Handy–Bessis bounds for the potential 3/r + r + 0.1r² (three dimensions, ℓ = 1)

A particle in three dimensions has H = ½p² + V(r), with V = 3/r + r + 0.1r² and ħ = m = 1. Its angular momentum is ℓ = 1. Bound the lowest level of this sector, E₀.

Bounds, including derived ones, are rounded outwards (lower ones down, upper ones up). Widths and widening factors come from the printed numbers.

The reduced radial function u obeys −0.5u″ + Uu = Eu, with U = r⁻² + 3r⁻¹ + r + 0.1r², and vanishes at the origin like r². The lowest state has no node, so μₜ = ∫rᵗ Gu dr, with G = r², are the moments of a positive measure. For a test function Gh, (H − E)Gh = GR with
  R = −0.5h″ − 2r⁻¹h′ + (0.1r² + r + 3r⁻¹ − E)h.
At E = E₀, ∫GRu dr = 0. Taking h = rᵗ gives
  0.1μₜ₊₂ + μₜ₊₁ − Eμₜ + 3μₜ₋₁ − 0.5t(t + 3)μₜ₋₂ = 0
With μ₀ = 1, in terms of E, μ₁ and μ₋₁,
  μ₂ = 10E − 10μ₁ − 30μ₋₁
  μ₃ = −30 − 100E + 100μ₁ + 10Eμ₁ + 320μ₋₁
  μ₄ = 350 + 1000E + 100E² − 1030μ₁ − 200Eμ₁ − 3200μ₋₁ − 300Eμ₋₁
  μ₅ = −3500 − 10600E − 2000E² + 10690μ₁ + 3000Eμ₁ + 100E²μ₁ + 32900μ₋₁ + 6200Eμ₋₁

Their Hankel matrix must be positive, also when weighted by r⁻¹. For instance,
  μ₂ − μ₁² = 10E − 10μ₁ − 30μ₋₁ − μ₁² ≥ 0
  μ₁μ₃ − μ₂² = −100E² − 30μ₁ + 100Eμ₁ + 600Eμ₋₁ + 10Eμ₁² − 280μ₁μ₋₁ − 900μ₋₁² ≥ 0
Where that fails, some h has R > 0, which the integral above forbids at E₀. At E = 4.4,
  h = r² − 8r + 17
  h′ = 2r − 8
  h″ = 2
  R = 0.1r⁴ + 0.2r³ − 10.7r² + 55.2r − 103.8 + 67r⁻¹
R is positive for r > 0, with minimum 0.33 at r ≈ 1.77. As h > 0 too, the local energy E + R/h exceeds E, and E₀ > 4.4 (Barta).
At E = 4.9,
  h = r⁶ − 26r⁵ + 270r⁴ − 1412r³ + 3800r² − 4570r + 1254
  h′ = 6r⁵ − 130r⁴ + 1080r³ − 4236r² + 7600r − 4570
  h″ = 30r⁴ − 520r³ + 3240r² − 8472r + 7600
  R = 0.1r⁸ − 1.6r⁷ − 3.9r⁶ + 259.2r⁵ − 2460r⁴ + 11591.8r³ − 31080.6r² + 47755r − 38854.6 + 12902r⁻¹
R is positive for r > 0, with minimum 0.43 at r ≈ 1.27. Here h changes sign at r ≈ 0.377 and 4.05. Kept only where h < 0, so that hR < 0, the test function is a trial state of energy below E, so E₀ < 4.9.
The table has the best bounds found as more moments are used, each with an exactly checked h. Diagonalization guides the search for E. The interval's width is relative to the first excitation energy in this sector, E₁ − E₀ ≈ 1.34.

moments up to | matrix size | E₀ | width | seconds
r² | 2 | ≥ 3.72 | — | 0.02
r⁴ | 3 | ≥ 4.52 | — | 0.03
r⁶ | 4 | [4.56, 5.38] | 0.61 | 0.04
r⁸ | 5 | [4.71, 4.89] | 0.13 | 0.04
r¹⁰ | 6 | [4.810, 4.865] | 0.041 | 0.06
r¹² | 7 | [4.813, 4.827] | 0.010 | 0.06
r¹⁴ | 8 | [4.8189, 4.8208] | 0.0014 | 0.07
r¹⁶ | 9 | [4.82012, 4.82074] | 4.6×10⁻⁴ | 0.08
r²⁰ | 11 | [4.820252, 4.8202692] | 1.3×10⁻⁵ | 0.1
r²⁴ | 13 | [4.82026631, 4.82026671] | 3.0×10⁻⁷ | 0.2

With moments up to r¹⁰: leaving out the matrix weighted by r⁻¹ widens the interval to [4.70, 6.87], by a factor of 39. Any positive factor may multiply both the measure and the test function, which changes the recursion. With moments up to r¹⁰, and factors scaled to the diagonalized state's size:

factor | E₀ | width
exp(−0.5r) | [4.805, 4.832] | 0.020
exp(−r) | [4.813, 4.8244] | 0.0085
exp(−3r) | [4.8191, 4.826] | 0.0051
exp(−0.1r²) | [4.8173, 4.8247] | 0.0055
exp(−0.3r²) | ≤ 4.8208 | —
exp(−0.7r²) | ≤ 4.837 | —

With the factor exp(−3r),
  R = −0.5h″ + (3 − 2r⁻¹)h′ + (0.1r² + r − 4.5 + 9r⁻¹ − E)h
  0.1μₜ₊₂ + μₜ₊₁ − [4.5 + E]μₜ + 3(t + 3)μₜ₋₁ − 0.5t(t + 3)μₜ₋₂ = 0
At E = 4.8186,
  h = r⁸ − 13r⁷ + 60r⁶ − 134r⁵ + 219r⁴ − 165r³ + 113.8r² − 20.17r + 5.44
  h′ = 8r⁷ − 91r⁶ + 360r⁵ − 670r⁴ + 876r³ − 495r² + 227.6r − 20.17
  h″ = 56r⁶ − 546r⁵ + 1800r⁴ − 2680r³ + 2628r² − 990r + 227.6
  R = 0.1r¹⁰ − 0.3r⁹ − 16.3186r⁸ + 200.7418r⁷ − 1105.216r⁶ + 3526.1924r⁵ − 7030.3934r⁴ + 8928.352r³ − 7116.08268r² + 3385.396162r − 861.733184 + 89.3r⁻¹
R is positive for r > 0, with minimum 0.022 at r ≈ 1.76. Also h > 0, so E₀ > 4.8186.
At E = 4.83,
  h = r⁶ − 7r⁵ + 14r⁴ − 21r³ + 12.4r² − 5.9r + 0.73
  h′ = 6r⁵ − 35r⁴ + 56r³ − 63r² + 24.8r − 5.9
  h″ = 30r⁴ − 140r³ + 168r² − 126r + 24.8
  R = 0.1r⁸ + 0.3r⁷ − 14.93r⁶ + 104.21r⁵ − 345.38r⁴ + 641.74r³ − 695.519r² + 430.777r − 139.6109 + 18.37r⁻¹
R is positive for r > 0, with minimum 0.032 at r ≈ 1.09. Here h changes sign at r ≈ 0.168 and 4.93, so E₀ < 4.83.

moments up to | E₀ with this factor | width | seconds
r² | ≥ 2.22 | — | 0.02
r⁴ | [4.15, 10.24] | 4.5 | 0.05
r⁶ | [4.776, 5.26] | 0.36 | 0.04
r⁸ | [4.779, 4.827] | 0.036 | 0.04
r¹⁰ | [4.8191, 4.826] | 0.0051 | 0.05
r¹² | [4.8196, 4.82045] | 6.3×10⁻⁴ | 0.06
r¹⁴ | [4.820244, 4.82033] | 6.4×10⁻⁵ | 0.07
r¹⁶ | [4.820260, 4.8202690] | 6.7×10⁻⁶ | 0.08
r²⁰ | [4.82026638, 4.82026649] | 8.2×10⁻⁸ | 0.09

Let E* be the lowest level for ℓ = 2. With test functions r³ exp(−3r) h,
  R = −0.5h″ + (3 − 3r⁻¹)h′ + (0.1r² + r − 4.5 + 12r⁻¹ − E)h
  0.1μₜ₊₂ + μₜ₊₁ − [4.5 + E]μₜ + 3(t + 4)μₜ₋₁ − 0.5t(t + 5)μₜ₋₂ = 0
  μ₂ = 45 + 10E − 10μ₁ − 120μ₋₁
  μ₃ = −600 − 100E + 145μ₁ + 10Eμ₁ + 1230μ₋₁
  μ₄ = 8095 + 1900E + 100E² − 2080μ₁ − 200Eμ₁ − 17700μ₋₁ − 1200Eμ₋₁
At E = 5.32,
  h = r⁶ − 20r⁵ + 130r⁴ − 300r³ + 400r² − 252r + 72
  h′ = 6r⁵ − 100r⁴ + 520r³ − 900r² + 800r − 252
  h″ = 30r⁴ − 400r³ + 1560r² − 1800r + 800
  R = 0.1r⁸ − r⁷ − 16.82r⁶ + 326.4r⁵ − 2109.6r⁴ + 6940.8r³ − 12812.8r² + 13346.64r − 7287.04 + 1620r⁻¹
R is positive for r > 0, with minimum 1.0 at r ≈ 2.64. Also h > 0, so E* > 5.32.
At E = 5.37,
  h = r⁶ − 6r⁵ + 7.2r⁴ − 10r³ − 2r
  h′ = 6r⁵ − 30r⁴ + 28.8r³ − 30r² − 2
  h″ = 30r⁴ − 120r³ + 86.4r² − 60r
  R = 0.1r⁸ + 0.4r⁷ − 15.15r⁶ + 95.42r⁵ − 276.064r⁴ + 421.3r³ − 341.6r² + 139.74r − 30 + 6r⁻¹
R is positive for r > 0, with minimum 0.094 at r ≈ 2.01. Here h changes sign at r ≈ 4.96, so E* < 5.37.
Moments up to r²⁰ put E* in [5.35719985, 5.35719997], and E* − E₀ in [0.53693336, 0.53693359].